Relaxation rate of a birth–death process with cooperatively repressed production

A count n = 0, 1, 2, … rises by one at rate b(n) = 50/(n² + 1) (cooperatively repressed production) and falls by one at rate d(n) = 0.5n + 0.1n(n − 1) (decay + pairwise competition). Bound the generator's gap Δ, with no cut-off on n.

Bounds are rounded outwards (lower ones down, upper ones up), and the constant B in Hardy's inequality is rounded up. Percentages come from the printed bounds.

For any observable f, the differences f(n+1) − f(n) decay under a tridiagonal matrix whose row n is −d(n), a(n) = b(n) + d(n+1), −b(n+1). Constants drop out, so its lowest level is Δ. A positive trial vector with successive ratios v(n) gives Chen's Barta-type bound Δ ≥ inf κ(n), κ = a(n) − d(n)/v(n−1) − b(n+1)v(n).
With v = 1, κ = (2n⁵ + 9n⁴ + 16n³ + 19n² + 1014n + 510)/[10(n² + 1)(n² + 2n + 2)], and runs 25.5, 15.7, 5.9, 537/170, 2.32, 2.07, 759/370, 277/130, 2.26, …. Its least value is at n = 6, so Δ ≥ 759/370.
With v = 4/3, κ = (3n⁶ + 42n⁵ + 141n⁴ + 234n³ − 1742n² + 12192n + 4120)/[120(n² + 1)(n² + 2n + 2)], and runs 103/6, 12.49, 68/15, 2.703, 2.477, 2.746, 3.218, …. Its least value is at n = 4, so Δ ≥ 2.47.

From π(n+1)/π(n) = b(n)/d(n+1), the equilibrium π runs 0.000024, 0.0024, 0.0501, 0.2384, 0.3725, 0.2434, 0.0780, 0.0137, …, with median 4. Hardy's inequality gives Δ ≥ 1/(4B), where B is the largest product of a tail's probability and the resistance Σ1/(πb) between it and the median. From the unrounded π, the largest on each side are 0.291 × 0.839 for n ≤ 3 and 0.337 × 0.913 for n ≥ 5. So Δ ≥ 1/(4 × 0.308) ≥ 0.811.

To force κ ≥ x, take p(n) = b(n+1)v(n) from the pivots p(n) = a(n) − x − b(n)d(n)/p(n−1):
n | b | d | a | p at x = 2.78, rounded down | at 2.79, up
0 | 50 | 0 | 50.5 | 47.72 | 47.71
1 | 25 | 0.5 | 26.2 | 23.15 | 23.15
2 | 10 | 1.2 | 12.1 | 8.801 | 8.792
3 | 5 | 2.1 | 8.2 | 4.226 | 4.216
4 | 50/17 | 3.2 | 253/34 | 2.434 | 2.419
5 | 25/13 | 4.5 | 103/13 | 1.587 | 1.556
6 | 50/37 | 6 | 3349/370 | 1.162 | 1.051
7 | 1 | 7.7 | 10.6 | 1.193 | 0.4837
8 | 10/13 | 9.6 | 1621/130 | – | −5.587
As p(7) ≥ (3/2)b(8), continue with v = 3/2. Then κ(8 + j) − 2.78 ≥ (5j⁶ + 300j⁵ + 6973j⁴ + 81812j³ + 509990j² + 1586096j + 1898490)/[150(j² + 18j + 82)(j² + 16j + 65)] ≥ 0, so Δ ≥ 2.78. The pivot −5.587 shows that a finite block has a level at or below 2.79, so Δ ≤ 2.79.

The same two tests, with x optimized:
pivots kept | tail v | Δ ≥ | Δ ≤ | width over the best upper bound | seconds
2 | 9/7 | 2.47 | 25.7 | 834% | 0.2
3 | 9/7 | 2.47 | 11.3 | 317% | 0.2
5 | 13/10 | 2.704 | 4.04 | 48% | 0.2
6 | 6/5 | 2.770 | 3.16 | 14% | 0.2
8 | 11/10 | 2.78526 | 2.7949 | 0.35% | 0.2
9 | 21/20 | 2.78564 | 2.78634 | 0.025% | 0.2
11 | 51/50 | 2.78565 | 2.78566 | <0.001% | 0.2

So 2.78565 ≤ Δ ≤ 2.78566, a width of under 0.001% of the upper bound. Hardy reaches 29% of that bound, and v = 4/3 reaches 89%. The test function n has ⟨b⟩/Var n ≈ 3.44/1.15, about 1.07 times that bound (uncertified).